A particle in a wavy disc with the harmonics 3 and 5

A hard wall follows (ρ cos t, ρ sin t), with ρ = 1 + 0.05 cos 3t − 0.1 cos 5t. Bound the lowest eigenvalue λ of the continuum −∇² inside.

Bounds, including those on the sums u and v, are rounded outwards (lower ones down, upper ones up). Percentages come from the printed bounds.

The area is 1.00625π, so Faber–Krahn gives λ ≥ 5.747. In polar coordinates, these two sums solve −∇²ψ = k²ψ exactly, for k = 2.4 and 2.54:

u = J₀(2.4r) + 0.01 J₁(2.4r) cos θ + 0.06 J₂(2.4r) cos 2θ + 0.24 J₃(2.4r) cos 3θ + 0.08 J₄(2.4r) cos 4θ − 8 J₅(2.4r) cos 5θ − 0.36 J₆(2.4r) cos 6θ − 25 J₇(2.4r) cos 7θ + 280 J₈(2.4r) cos 8θ
v = J₀(2.54r) − 0.01 J₁(2.54r) cos θ + 0.04 J₂(2.54r) cos 2θ + 0.38 J₃(2.54r) cos 3θ + 0.02 J₄(2.54r) cos 4θ − 5.7 J₅(2.54r) cos 5θ − 0.3 J₆(2.54r) cos 6θ − 14 J₇(2.54r) cos 7θ + 150 J₈(2.54r) cos 8θ

Along the part of the wall that symmetry doesn't repeat, with each term rounded to four decimals and left out if that gives zero:

t | r | u on the wall | v on the wall
0° | 0.950 | 0.0664 + 0.0054 + 0.0246 + 0.0423 + 0.0043 − 0.1030 − 0.0009 − 0.0105 + 0.0171 = 0.0457 | −0.0042 − 0.0052 + 0.0173 + 0.0762 + 0.0013 − 0.0949 − 0.0010 − 0.0086 + 0.0142 = −0.0049
15° | 1.009 | −0.0093 + 0.0050 + 0.0226 + 0.0343 + 0.0027 − 0.0351 + 0.0041 − 0.0137 = 0.0106 | −0.0797 − 0.0046 + 0.0157 + 0.0614 + 0.0008 − 0.0322 + 0.0033 − 0.0113 = −0.0466
30° | 1.087 | −0.1005 + 0.0041 + 0.0138 − 0.0034 + 0.1629 + 0.0019 + 0.0222 − 0.0240 = 0.0770 | −0.1684 − 0.0037 + 0.0095 − 0.0010 + 0.1487 + 0.0022 + 0.0180 − 0.0198 = −0.0145
45° | 1.035 | −0.0408 + 0.0035 − 0.0363 − 0.0058 + 0.1074 − 0.0132 + 0.0332 = 0.0480 | −0.1107 − 0.0033 − 0.0647 − 0.0017 + 0.0984 − 0.0107 + 0.0274 = −0.0653
60° | 0.900 | 0.1327 + 0.0028 − 0.0116 − 0.0373 − 0.0018 − 0.0402 − 0.0007 − 0.0037 − 0.0056 = 0.0346 | 0.0631 − 0.0027 − 0.0082 − 0.0674 − 0.0005 − 0.0371 − 0.0008 − 0.0030 − 0.0047 = −0.0613
75° | 0.868 | 0.1761 + 0.0015 − 0.0193 − 0.0242 + 0.0016 − 0.0658 + 0.0056 − 0.0043 = 0.0712 | 0.1077 − 0.0014 − 0.0137 − 0.0438 + 0.0005 − 0.0608 + 0.0046 − 0.0035 = −0.0104
90° | 1.000 | 0.0025 − 0.0259 + 0.0051 + 0.0012 + 0.0254 = 0.0083 | −0.0681 − 0.0181 + 0.0016 + 0.0014 + 0.0210 = −0.0622
105° | 1.132 | −0.1498 − 0.0011 − 0.0245 + 0.0436 + 0.0039 + 0.2174 − 0.0324 − 0.0327 = 0.0244 | −0.2149 + 0.0010 − 0.0167 + 0.0770 + 0.0012 + 0.1978 − 0.0262 − 0.0269 = −0.0077
120° | 1.100 | −0.1154 − 0.0023 − 0.0139 + 0.0583 − 0.0035 + 0.0993 − 0.0021 + 0.0139 − 0.0263 = 0.0080 | −0.1826 + 0.0021 − 0.0095 + 0.1032 − 0.0011 + 0.0906 − 0.0023 + 0.0113 − 0.0217 = −0.0100
135° | 0.965 | 0.0474 − 0.0038 + 0.0310 − 0.0045 − 0.0781 + 0.0082 + 0.0193 = 0.0195 | −0.0233 + 0.0036 + 0.0557 − 0.0014 − 0.0718 + 0.0067 + 0.0160 = −0.0145
150° | 0.913 | 0.1147 − 0.0048 + 0.0118 − 0.0019 − 0.0745 + 0.0007 − 0.0070 − 0.0063 = 0.0327 | 0.0448 + 0.0046 + 0.0083 − 0.0006 − 0.0688 + 0.0008 − 0.0057 − 0.0052 = −0.0218
165° | 0.991 | 0.0144 − 0.0051 + 0.0222 − 0.0329 + 0.0025 + 0.0322 − 0.0036 − 0.0118 = 0.0179 | −0.0563 + 0.0048 + 0.0155 − 0.0590 + 0.0008 + 0.0296 − 0.0029 − 0.0098 = −0.0773
180° | 1.050 | −0.0583 − 0.0049 + 0.0269 − 0.0529 + 0.0061 + 0.1616 − 0.0016 + 0.0205 + 0.0369 = 0.1343 | −0.1277 + 0.0045 + 0.0187 − 0.0942 + 0.0018 + 0.1479 − 0.0018 + 0.0166 + 0.0305 = −0.0037

A fine grid with a bound on the second derivative proves u ≥ 0.0057 and v ≤ −0.0036 on the whole wall. As v(0) = 1, a nodal domain of v lies inside, so λ ≤ 2.54² = 6.4516. If u were negative somewhere inside, that nodal domain would have the level 2.4², and so by Faber–Krahn an area of at least 1.004π. For r ≤ 0.1, |Jₘ(x)| ≤ (x/2)ᵐ/m! gives u ≥ J₀(0.24) − 0.002 > 0. The remaining area 0.99625π is too small. So u is positive, and by Barta λ ≥ 2.4² = 5.76. Linear programs for the coefficients, which must leave a margin for the gaps in the grid, give:

highest order | lower | upper | gap/upper | time
0 | 4.43 | 7.86 | 44% | 0.2 s
1 | 4.55 | 7.59 | 40% | 0.4 s
2 | 4.73 | 7.28 | 35% | 0.4 s
4 | 4.80 | 7.20 | 33% | 0.5 s
7 | 5.77 | 6.46 | 11% | 0.7 s
11 | 5.96 | 6.26 | 4.8% | 1.0 s
17 | 6.04 | 6.18 | 2.3% | 1.4 s

The best lower bound, 6.04, beats Faber–Krahn by 5.1%.